A Delsarte–Yudin test of an eigenspace embedding of the block graph of a Steiner system S(2, 4, 25) with all antipodes as a ground state of 1/r⁴ on S²⁴

N = 100 classical particles lie on the unit sphere in ℝ²⁵, and r is the chord between two. The energy E sums 1/r⁴ over all 4950 pairs, and E₀ is its minimum. The candidate is the vertices of the block graph of a Steiner system S(2, 4, 25), which is distance-regular with intersection array {28, 12; 1, 16}, projected on the eigenspace −4 of its adjacency matrix and normalized, together with their negatives.

Bounds are rounded outwards (lower ones down, upper ones up). Unlike other decimals, differences from a bound (also as percentages) use its printed value.

A vertex has 28, 21 others at graph distances 1, 2. The eigenvalue equation for the inner products t_i at distance i reads 28t₁ = −4, 1 + 15t₁ + 12t₂ = −4t₁, so they are −1/7, 1/7. Their squares sum to 2 over all vertices, which confirms the dimension 50/2 = 25. The negatives repeat each count with the opposite sign.

With t = x·y = 1 − r²/2, a pair has f(t) = 1/(2 − 2t)². The zonal polynomials of S²⁴ are P₁ = t, P₂ = (25t² − 1)/24, P₃ = (9t³ − t)/8, P₄ = (261t⁴ − 54t² + 1)/208, … Decimals are calculated from unrounded values, and then rounded.
t | partners n | f | P₂ | P₃ | P₄
−1 | 1 | 1/16 | 1 | −1 | 1
−1/7 | 49 | 49/256 | −1/49 | 5/343 | 1/31213
1/7 | 49 | 49/144 | −1/49 | −5/343 | 1/31213
So E/N = ½ Σ n f = 60169/4608. The candidate's structure factors S_k = 1 + Σ n P_k are S₁ = 0, S₂ = 0, S₃ = 0, S₄ = 1276/637, so it's a 3-design. Any configuration's S_k are sums of squares, and for h = Σ c_k P_k,
2E/N = 100c₀ − h(1) + Σ n (f − h) + Σ_(k≥1) c_k S_k.
A bound needs h ≤ f and c₁, c₂, … ≥ 0.

Interpolating f at its own −1, −1/7, −1/7, 1/7, 1/7 gives Newton coefficients 1/16, 77/512, 441/2048, 14063/36864, 132055/221184, and h = 0.283507 + (2401/3888) P₁ + (321587/371200) P₂ + (117649/124416) P₃ + 0.475799 P₄. It proves E₀/N ≥ 12.580, and misses the candidate by (c₄S₄)/2 ≈ 0.48.

In an ideal 3-design, the 99 partners would have Σt = −1, Σt² = 3, Σt³ = −1. Gauss quadrature puts them at the roots of 37t² + 12t − 1, that is at −0.3931, 0.0688, with weights 16.9, 82.1. Let h touch f nearby. The divided differences of f at −2/5, −2/5, 1/15, 1/15 are
order 0: 25/196, 25/196, 225/784, 225/784
order 1: 125/686, 1875/5488, 3375/5488
order 2: 1875/5488, 5625/9604
order 3: 140625/268912
Newton's products expand as
t + 2/5 = 2/5 + P₁
(t + 2/5)² = 1/5 + (4/5) P₁ + (24/25) P₂
(t + 2/5)²(t − 1/15) = 7/375 + (49/225) P₁ + (88/125) P₂ + (8/9) P₃
So h = 2675/9604 + (3125/5488) P₁ + (11700/16807) P₂ + (15625/33614) P₃. The slack f − h = (5625/268912)(t + 2/5)²(t − 1/15)²(32 − 25t)/(1 − t)² is nonnegative on [−1, 1). Hence E₀/N ≥ (100c₀ − h(1))/2 = (100 × 2675/9604 − 225/112)/2, and
12.922 ≤ E₀/N ≤ 13.058.

These bounds differ by 0.136, which is 12% of the 1.17 saved over random positions. Of the slack, 45.1% comes from t = −1, 29.9% from t = −1/7 and 25.0% from t = 1/7. The candidate is not a ground state: numerical descent reaches a verified E/N ≤ 12.974, which is below the candidate's E/N by 0.0835, or 61% of the gap. So 12.922 ≤ E₀/N ≤ 12.974.

Lower degrees give 12.12 (degree 1, contacts at −0.01) and 12.60 (degree 2, contacts at −1, 0.02).